Closed-walk bounds for the Γ-matrix Kitaev model on the diamond-decorated honeycomb lattice, K = (3, 1)

Eight-level systems, each with seven anticommuting Hermitian matrices Γ that square to 1, sit on the infinite honeycomb lattice with every bond replaced by a bonded pair of sites, each joined to both its ends. Its 2D cell has eight sites (A1, A2, B1 to B6), and B3(−1,0) is B3 shifted by (−1,0) cells. Each cell's 15 bonds form two symmetry classes:
class 1, K₁ = 3: A1–B1, A1–B2, A1–B3(−1,0), A1–B4(−1,0), A1–B5, A1–B6, A2–B1, A2–B2, A2–B3, A2–B4, A2–B5(0,1), A2–B6(0,1) (making a connected net)
class 2, K₂ = 1: B1–B2, B3–B4, B5–B6 (making dimers)
A site uses a different Γ for each of its bonds in H = Σ K ΓᵢΓⱼ. Bound the ground-state energy per site, e, without assuming a flux sector.

Bounds are rounded outwards (lower ones down, upper ones up), and any percentage after “over” down. Gaps come from the printed bounds.

Kitaev's mapping turns H into free Majorana fermions with conserved bond signs uᵢⱼ = −uⱼᵢ = ±1. For the best signs, e = −⟨|ε|⟩/2, averaged over the eigenvalues ε of Mᵢⱼ = iKuᵢⱼ. Row sums show |ε| ≤ 18. The moments μₙ = ⟨εⁿ⟩ count closed walks, and odd loops cancel against their reverses. Let w₁ be the mean product of iu around these loops, from −1 (π flux) to 1:
w₁: A1–B1–A2–B2, three squares a cell
With ΣK² = 54 at A1 and 19 at B1,
  μ₂ = 111/4
  μ₄ = 7023/4 + 243w₁
  μ₆ = 494589/4 + (79461/2)w₁
  μ₈ = 37101675/4 + 4750650w₁ + 157464v
where −1 ≤ v ≤ 1 averages the six further loops a cell that 8 steps can trace.

Cauchy–Schwarz gives e ≥ −√μ₂/2 ≥ −2.6340. An even polynomial that touches t = |ε| from above at 5/2 and 8 uses more:
  833600 + 178401t² − 2568t⁴ + 16t⁶ − 740880t = (2t − 5)²(t − 8)²(521 + 84t + 4t²) ≥ 0.
Averaging gives 740880⟨|ε|⟩ ≤ 13015271/4 + 11664w₁, which is at most 13061927/4, at w₁ = 1. So e ≥ −13061927/5927040 > −2.2038.

For a trial sector, take u = 1 along each bond as listed, but −1 on A2–B2, A2–B4 and A2–B5(0,1), repeated in every cell. Then w₁ = −1, and this sector has μ₄ = 6051/4 and μ₆ = 335667/4. Hölder's inequality gives e ≤ −√(μ₂³/μ₄)/2 ≤ −1.8792, and polynomials under |ε| of degree 8, 12 and 60 give −1.9081, −2.0174 and −2.0393. An uncertified band sum is −2.0398.

Any even polynomial above |ε| on [0, 18] bounds e from below once every loop is given its worst flux. A linear program picks one of each degree, and Sturm's theorem checks it. The last two columns describe the uncertified optimum, and like the gap they use the loop relations.
degree | loop types | e ≥ | with loop relations | relative gap to −2.0393 | touches at t | w₁
2 | 0 | −2.6340 | −2.6340 | 29% | 5.3 | –
4 | 1 | −2.5666 | −2.5666 | 26% | 5.0, 18.0 | −1
6 | 1 | −2.1859 | −2.1859 | 7.2% | 2.1, 8.2 | −0.22
8 | 2 | −2.1760 | −2.1715 | 6.5% | 2.0, 8.2, 18.0 | −0.25
10 | 2 | −2.0619 | −2.0619 | 1.1% | 1.1, 7.1, 9.1 | −0.52
12 | 15 | −2.0619 | −2.0602 | 1.0% | 1.0, 7.1, 9.0, 18.0 | −0.56
14 | 69 | −2.0571 | −2.0522 | 0.63% | 0.8, 7.0, 7.6, 8.9 | −1.00
The 1952 loop relations at degree 14 are among the linear inequalities that follow when two loops' signs fix that of a third.

The best lower bound is the table's entry for degree 14 with loop relations, from a separate polynomial that isn't printed. So −2.0522 ≤ e ≤ −2.0393. At degree 14 with the loop relations, w₁ ≥ −0.55 would force e ≥ −2.0392, so over 77% of those squares have π flux.